Ground-state phase diagram of the 3-state Potts model on the square lattice

The infinite square lattice consists of the integer points (x, y), with metric R² = x² + y². Each site has one of 3 colours s, and H = Σ J δ(sᵢ, sⱼ), counting each pair once, with couplings labelled by symmetry class.

class | R² | example | pairs per site
1 | 1 | (0,0) to (1,0) | 2
2 | 2 | (0,0) to (1,1) | 2

Bound the ground-state energy per site, E₀, for all real J₁ and J₂.

With spatial averages P = ⟨δ(sᵢ, sⱼ)⟩, the energy per site is E = 2J₁P₁ + 2J₂P₂. An inequality that holds in every state of a small cluster can be averaged over all the cluster's symmetry images. That makes it a linear constraint on these moments in any configuration, periodic or not. Below, a, b, c, … are the values on a cluster's sites, in order, and brackets give the classes of their pairs.

On the right triangle a (0,0), b (1,0), c (0,1) [ab, ac in class 1; bc in 2], weights −1, 1, 1 give ⟨Σ N²⟩ = 3 − 4P₁ + 2P₂ ≥ 1, or L₁ = 1 − 2P₁ + P₂ ≥ 0. Here N is the total weight of the sites of one colour, and 3 integers with a given sum have the least Σ N² when as equal as possible.
On the square a (0,0), b (1,0), c (0,1), d (1,1) [ab, ac, bd, cd in 1; ad, bc in 2], unit weights give ⟨Σ N²⟩ = 4 + 8P₁ + 4P₂ ≥ 4+1+1, or L₂ = −1 + 4P₁ + 2P₂ ≥ 0.

These, with the obvious P₁ ≥ 0, P₂ ≥ 0 and 1 − P₂ ≥ 0, enclose a polygon with 5 vertices. As E is linear, its least value at a vertex bounds E₀ from below.

vertex | k with Lₖ = 0 | P₁ | P₂ | E
I | 1 | 1 | 1 | 2J₁ + 2J₂
II | 1 | 1/2 | 0 | J₁
III | – | 0 | 1 | 2J₂
IV | 2 | 0 | 1/2 | J₂
V | 2 | 1/4 | 0 | J₁/2

Periodic structures realize these:
I: colour 1 everywhere.
II: colour 1 where y ≡ 0 mod 2; otherwise colour 2 (2-site cell).
III: colour 1 where x + y ≡ 0 mod 2; otherwise colour 2 (2-site √2×√2 cell).
IV: colour 1 where x − y ≡ 0 mod 3; colour 2 for 2; otherwise colour 3 (3-site cell).
V: colour 1 at (0,0); colour 2 at (1,0); otherwise colour 3, with periods (2,0), (0,2) (4-site 2×2 cell).

As all 5 are realized, the bound is always exact. A realized vertex is a ground state wherever no adjacent vertex (in brackets) is lower:
I: J₁ + 2J₂ ≤ 0 (II), J₁ ≤ 0 (III).
II: J₁ + 2J₂ ≥ 0 (I), J₁ ≤ 0 (V).
III: J₁ ≥ 0 (I), J₂ ≤ 0 (IV).
IV: J₂ ≥ 0 (III), J₁ ≥ 2J₂ (V).
V: J₁ ≥ 0 (II), 2J₂ ≥ J₁ (IV).

The last table starts from the box in which each moment has its own range, and admits the Lₖ by cluster size. It counts the region's vertices and those that a structure realizes. The searches whose results were kept took 0.2 s.

inequalities | vertices | realized | relative area
none | 4 | 2 | 1.45
up to 3 sites | 4 | 3 | 1.09
up to 4 sites | 5 | 5 | 1.00